Laser alignment of singlet SnBr₂ at 5 GW/cm²

Treat singlet SnBr₂ as a rigid rotor with polarizabilities 17.59, 13.39 and 9.59 Å³ along its principal axes of inertia a, b and c (B3LYP/def2-TZVPPD), in a linearly polarized, nonresonant laser. With no angular momentum about the polarization, a state is a function of the polarization's direction n = (x, y, z) in that frame. In GHz, with L = −i n×∇ on the unit sphere, rounded rotational constants, a coupling of 0.3163 per Å³·GW/cm² and an isotropic shift dropped,

H = 2.8 L_x² + 0.832 L_y² + 0.641 L_z² − 12.7x² − 6y².

Ignoring nuclear spin, bound the ground level E, the distance δ to the lowest level that is odd under n → −n, and the alignment ⟨x²⟩. All claims are about this model, not about experiment.

Bounds, including derived ones, are rounded outwards (lower ones down, upper ones up). Percentages come from the printed numbers.

Write X = x², Y = y² and Z = z², so that X + Y + Z = 1. Since ‖(iL_x − w·yz)ψ‖² ≥ 0, L_x² ≥ w(Z − Y) − w²YZ for any real w, and cyclically for the other axes. The choices w = (−0.44, 3.2, −2.76) give

2.8 L_x² ≥ −1.232(Z − Y) − 0.54208YZ,
0.832 L_y² ≥ 2.6624(X − Z) − 8.51968ZX,
0.641 L_z² ≥ −1.76916(Y − X) − 4.8828816XY,

so H ≥ U ≈ −8.2684X − 6.5372Y − 3.8944Z − 0.5421YZ − 8.5197ZX − 4.8829XY. A quadratic on a triangle is lowest at a corner, or at a stationary point of an edge or of the inside. The corners give −8.2684, −6.5372 and −3.8944, and the stationary points −8.7728 at (0.757, 0, 0.243) and −8.7770 at (0.677, 0.323, 0). Hence E ≥ −8.777, where the potential alone gives −12.7.

The table shows what each square is worth, with the other w's optimized again. If the w's add to zero, U is the local energy of the exponential of a quadratic form, as in Barta's method. Slack is the distance to the best upper bound below, −8.263578191, relative to the zero-point energy 4.44.

choice | bound | slack
all three free | −8.777 | 12%
sum zero: (−0.44, 3.2, −2.76) | −8.777 | 12%
without 2.8 L_x² | −8.836 | 13%
without 0.832 L_y² | −10.13 | 42%
without 0.641 L_z² | −9.62 | 31%

Here the third free parameter gains almost nothing over Barta's form.

From above, |x|² has ⟨x²⟩ = 5/7 and energy 1.473·4/3 − 12.7·5/7 − 6/7, so E ≤ −7.964, too high by 6.7% of the zero-point energy. To converge, keep the spherical harmonics of one parity up to degree J (Ritz's upper bound), and among the rest replace the potential by −12.7. That lowers H and leaves only degree J + 2 coupled, while higher degrees lie above 0.641(J + 4)(J + 5) − 12.7.

J (even, odd) | E | odd level | δ | time
0, 1 | [−10.4, −6.2] | [−8.8, −7.3] | [−2.6, 3.1] | 10 ms
2, 3 | [−8.33, −8.13] | [−8.109, −8.081] | [0.02, 0.25] | 10 ms
4, 5 | [−8.2640, −8.2618] | [−8.10261, −8.10243] | [0.1591, 0.1616] | 10 ms
6, 7 | [−8.2635790, −8.2635714] | [−8.10258200, −8.10258161] | [0.160989, 0.160998] | 20 ms
8, 9 | [−8.263578204, −8.263578191] | [−8.1025819682, −8.1025819674] | [0.160996, 0.160997] | 20 ms

This passes the three squares at J = 2. Without the laser δ would be 1.473, so it is now 0.11 of that. E is concave in the coefficient 12.7 of −x², with slope −⟨x²⟩. It is at least −8.19417 at 12.6 and −8.33321 at 12.8, and at most −8.26357 midway. So (−8.19417 + 8.26357)/0.1 ≤ ⟨x²⟩ ≤ (−8.26357 + 8.33321)/0.1, and the a axis of singlet SnBr₂ has 0.6940 ≤ ⟨x²⟩ ≤ 0.6964. The last Ritz state has means (0.695, 0.163, 0.142) for (X, Y, Z), uncertified.

Gaps and ratios use the printed bounds unless stated. Intermediate decimals and uncertified values are each rounded from full precision.